Bounds on the addition energy of a nine-site piece of the triangular lattice in the Hubbard model

The sites, with one orbital each, lie on a triangular grid:

 1   2       3
   4   5   6   7
     8       9

The 13 nearest-neighbour bonds are 1–2, 4–5–6–7, 1–4, 2–4, 2–5, 3–6, 3–7, 4–8, 5–8, 6–9 and 7–9. The Hamiltonian is H = −t Σ hᵢⱼ + U Σ nᵢ↑nᵢ↓, where hᵢⱼ = Σσ (c†ᵢσ cⱼσ + h.c.) hops along a bond. Here t = 1 and U = 12, so energies are in units of t.

E(N) is the lowest energy of this finite lattice model with N electrons and any spin. We bound Δ = E(9) + E(7) − 2E(8).

Bounds are rounded outwards (lower ones down, upper ones up). Differences and percentages come from the printed numbers.

The one-electron levels are −3.121, −2.490, −0.652, 0, 0.267, 1, 1.445, 1.485 and 2.066, so eight free electrons close a shell below a gap of 0.267. Site by site, the frontier orbitals are (0, 0, 0.71, 0, 0, 0, 0, 0, −0.71) at 0 and (0.24, −0.38, 0.12, 0.32, −0.46, −0.33, 0.29, 0.51, 0.12) at 0.267.

energy | N = 7 | N = 8 | N = 9 | second difference
free electrons | −12.526 | −12.526 | −12.259 | 0.267
least interaction energy | 0 | 0 | 0 | 0
best determinant found (upper bounds) | −4.958 | −3.467 | −1.656 | 0.320
Lanczos vector (upper bounds) | −6.989 | −4.907 | −2.245 | 0.580

The Lanczos vectors have spins 1/2, 0 and 1/2. To prove Δ > 0, lower bounds on E(7) and E(9) must add up to more than 2×(−4.907) = −9.814. For each N we minimize ⟨H⟩ over moments for which ⟨A†B⟩ is a positive semidefinite matrix and ⟨A†(Σnᵢ − N)⟩ = 0, averaging over the symmetry (3↔9), and verify the dual solution in interval arithmetic. For N = 7 and 9 every multiplet has a member with total Sᶻ = ½, so that is fixed too. Rung 0 draws A and B from 1, cᵢσ, nᵢ, nᵢ↑nᵢ↓, cᵢ↑cᵢ↓ and the spins Sᵢ, and each later rung adds a family, all together with adjoints, spin-rotated images and i ↔ j.

rung | added | most moments | seconds | E(7) ≥ | E(8) ≥ | E(9) ≥ | Δ ≥ | Δ ≤
0 | – | 398 | 0.2 | −12.526 | −12.325 | −11.891 | −14.603 | 15.416
1 | nᵢ↓cᵢ↑ on the 9 sites | 570 | 0.4 | −8.247 | −6.373 | −3.620 | −2.053 | 3.512
2 | Sᶻᵢcⱼ↑ + S⁻ᵢcⱼ↓ on the 13 bonds | 1550 | 3.8 | −7.420 | −5.529 | −2.574 | −0.180 | 1.824
3 | Sᶻᵢcₖ↑ + S⁻ᵢcₖ↓ on the 10 pairs i, k two bonds apart | 2858 | 20 | −7.241 | −5.268 | −2.387 | 0.186 | 1.302
4 | c†ᵢσ cⱼσ′ and cᵢσ cⱼσ′ on the 13 bonds | 3922 | 44 | −7.201 | −5.212 | −2.382 | 0.231 | 1.190
5 | Sᵢ×Sⱼ on the 13 bonds | 4341 | 57 | −7.197 | −5.211 | −2.374 | 0.243 | 1.188

Rung 3 is the first to prove Δ > 0. By the last, eight electrons are favoured over both 7 and 9 for every chemical potential between −4.907 + 7.197 = 2.290 and −2.374 + 4.907 = 2.533. The last brackets on the three energies are 0.208, 0.304 and 0.129 wide, which makes that on Δ 0.945 wide, or 163% of the trial states' |Δ|.

Rung 3 gives these bounds when it is told less about the sector.

rung 3 with | E(7) ≥ | E(8) ≥ | E(9) ≥ | Δ ≥ | Δ ≤
no condition on Sᶻ | −7.255 | −5.268 | −2.407 | 0.152 | 1.302
only ⟨Σnᵢ⟩ = N | −7.255 | −5.268 | −2.407 | 0.152 | 1.302

These are some of the last rung's uncertified moments, with the symmetry-averaged trial states' in brackets.

moment | N = 7 | N = 8 | N = 9
⟨n₁⟩ | 0.831 (0.845) | 0.920 (0.915) | 0.998 (0.998)
⟨n₂⟩ | 0.782 (0.807) | 0.895 (0.870) | 0.999 (0.999)
⟨n₃⟩ | 0.849 (0.844) | 0.941 (0.968) | 0.996 (0.995)
⟨n₄⟩ | 0.656 (0.639) | 0.810 (0.733) | 1.005 (1.002)
⟨n₅⟩ | 0.774 (0.789) | 0.824 (0.792) | 1.002 (1.003)
⟨n₆⟩ | 0.689 (0.668) | 0.850 (0.904) | 1.004 (1.006)
⟨n₇⟩ | 0.716 (0.705) | 0.920 (0.967) | 1.003 (1.004)
Σ⟨nᵢ↑nᵢ↓⟩ | 0.127 (0.133) | 0.160 (0.155) | 0.189 (0.171)

Around other electron numbers, rung 2 gives:

N | E(N) ≥ | E(N) ≤ | Δ ≥ | trial Δ | Δ ≤
4 | −9.011 | −8.909 | – | – | –
5 | −9.020 | −8.797 | 0.059 | 0.703 | 1.149
6 | −8.524 | −7.982 | −0.476 | 0.178 | 1.262
7 | −7.420 | −6.989 | −0.075 | 1.089 | 1.951
8 | −5.529 | −4.907 | −0.180 | 0.580 | 1.824
9 | −2.574 | −2.245 | 5.723 | 7.195 | 7.853
10 | 6.762 | 7.612 | −0.453 | 0.447 | 2.147
11 | 17.345 | 17.916 | −0.284 | 1.181 | 2.323
12 | 28.786 | 29.401 | – | – | –